Contact forces on a line: energy bounds for ABCD with masses 6 : 1 : 1 : 2

Particles on a continuous line, at zero total momentum, have H = Σpᵢ²/2mᵢ − Σgᵢⱼ δ(xᵢ − xⱼ), with ħ = 1, masses m_A = 6, m_B = 1, m_C = 1 and m_D = 2, and couplings g_AB = 4, g_AC = −1, g_AD = 1, g_BC = 2, g_BD = 1 and g_CD = 2. Bound the bottom E of the spectrum of ABCD, and test its stability.

Bounds given as decimals are rounded outwards (lower ones down, upper ones up), and decimal values of ε down. Percentages come from the printed numbers.

Pairs. If the kinetic energy is shared out as Σaᵢⱼpᵢⱼ², with pᵢⱼ conjugate to xᵢ − xⱼ, each attractive pair contributes at least −g²/4a. With μ the reduced mass, the naive a = 1/(6μ) drops the pairs' overall motion, and Hall and Post's a = (mᵢ + mⱼ)/(2μΣm) does not. Their optimized version also mixes spectators' momenta into each pᵢⱼ (particles are numbered alphabetically). Percentages are gaps to the best upper bound, relative to its size.
The attractive pairs AB, AD, BC, BD and CD get a = (7/36, 1/9, 1/3, 1/4, 1/4) and E ≥ −144/7 − 9/4 − 3 − 1 − 4 = −863/28 (163%), or a = (49/120, 4/15, 1/5, 9/40, 9/40) and E ≥ −480/49 − 15/16 − 5 − 10/9 − 40/9 ≥ −21.29 (81%). With p₁₂ = (p₁ − p₂)/2 + (23/116)p₃ + (31/116)p₄, p₁₄ = (p₁ − p₄)/2 + (67/188)p₂ + (15/188)p₃, p₂₃ = (p₂ − p₃)/2 + (50/181)p₁ + (24/181)p₄, p₂₄ = (p₂ − p₄)/2 + (18/125)p₁ − (4/125)p₃ and p₃₄ = (p₃ − p₄)/2 − (32/173)p₁ − (28/173)p₂, the shares can be a = (0.5308, 0.1665, 0.4704, 0.1993, 0.4593), rounded down, and E ≥ −14.60 (24%).

Orderings. Cut space into the orderings of the particles, and split each contact's g into shares y and y′ for the two orderings that meet there. In one ordering, give the particles numbers u that step up by y from left to right. Completing the squares |∂ᵢΨ + 2mᵢuᵢΨ|², with Σmu shifted to 0, absorbs those shares and leaves the energy ε = −2[Σmu² − (Σmu)²/Σm], so E ≥ min ε. One choice is y = g/2. Another is Barta's, 2mᵢuᵢ = −∂ᵢ ln ψ for ψ = exp(−Σκᵢⱼ|xᵢ − xⱼ|) with κ = μg, and then ε is ψ's local energy. Mirror images are counted together.
Here κ = 24/7 (AB), −6/7 (AC), 3/2 (AD), 1 (BC), 2/3 (BD) and 4/3 (CD).
ordering | ε for y = g/2 | 2mu from ψ | its ε
ABCD | −281/5 | −57/14, 37/21, −25/21, 7/2 | −6.71
ABDC | −709/20 | −57/14, 37/21, 5/6, 31/21 | −4.20
ACBD | −21/5 | −57/14, −67/21, 79/21, 7/2 | −16.61
ACDB | −61/20 | −57/14, −67/21, 13/6, 107/21 | −20.63
ADBC | −39/5 | −57/14, −1/2, 65/21, 31/21 | −7.33
ADCB | −13 | −57/14, −1/2, −11/21, 107/21 | −14.57
BACD | −181/20 | −107/21, 39/14, −25/21, 7/2 | −17.40
BADC | −269/20 | −107/21, 39/14, 5/6, 31/21 | −14.90
BCAD | −9/5 | −107/21, 11/21, 15/14, 7/2 | −16.28
BDAC | −9/4 | −107/21, −13/6, 81/14, 31/21 | −18.04
CABD | −89/4 | −31/21, −81/14, 79/21, 7/2 | −14.02
CBAD | −119/5 | −31/21, −65/21, 15/14, 7/2 | −9.04
Halving is limited by ABCD, where u = (0, 2, 3, 4) and E ≥ −2[45 − 13²/10] = −281/5 (379%). Barta's choice is limited by ACDB, and gives E ≥ −20.63 (76%).

Best shares. Maximizing min ε, with y + y′ ≥ g at each contact, is a convex problem, whose solution is rounded here. The last column compares its multipliers with the orderings' probabilities in the best one-term trial state, each rounded so that they add up to 1.
ordering | y | ε | probability
ABCD | 1.72, −0.93, 0.95 | −12.10 | 0.061 / 0.077
ABDC | 1.75, −0.72, 1.05 | −12.09 | 0.094 / 0.139
ACBD | −1.29, 2.93, −0.56 | −12.12 | 0.050 / 0.035
ACDB | −1.21, 1.74, 1.56 | −12.04 | 0.044 / 0.028
ADBC | 0.35, 1.72, −0.14 | −12.10 | 0.073 / 0.086
ADCB | 0.25, 0.26, 2.14 | −12.14 | 0.047 / 0.037
BACD | 2.28, −0.63, 1.24 | −12.11 | 0.105 / 0.089
BADC | 2.25, 0.21, 0.76 | −12.04 | 0.153 / 0.161
BCAD | 2.56, −0.37, 0.75 | −12.10 | 0.065 / 0.055
BDAC | 1.72, 0.79, 0.21 | −12.18 | 0.087 / 0.073
CABD | 0.29, 2.07, −0.72 | −12.02 | 0.101 / 0.094
CBAD | −0.56, 1.93, 0.65 | −12.10 | 0.120 / 0.126
So E ≥ −12.18, and with six decimals in y, E ≥ −12.09 (3.0%, 0.09 s).

Upper bounds. The state exp(−Σ c × gap between neighbours) is continuous if each rate c depends only on the two groups that the gap separates, and an ordering then has weight Π1/c, as does its mirror image.
Barta's ψ has c = 57/14 (A|BCD), 107/21 (B|ACD), 31/21 (C|ABD), 7/2 (D|ABC), 97/42 (AB|CD), 305/42 (AC|BD) and 32/7 (AD|BC), and the weighted mean of its unrounded ε gives E ≤ −10.91. Rates (5.3, 4.6, 2, 3.6, 3.2, 7, 5.2) give −11.56, and a sum of six such terms gives −11.74 (5.4 s).

Result. The same method bounds the fragments, whose energies are the break-up thresholds. For the whole cluster, −12.09 ≤ E ≤ −11.74. The thresholds obey E(ABD) ≥ −9.07, E(CD) + E(AB) ≥ −8.20, E(ABC) ≥ −7.70 and E(BCD) ≥ −3.46, and the rest are no lower than the last, so ABCD is stable by at least 2.6.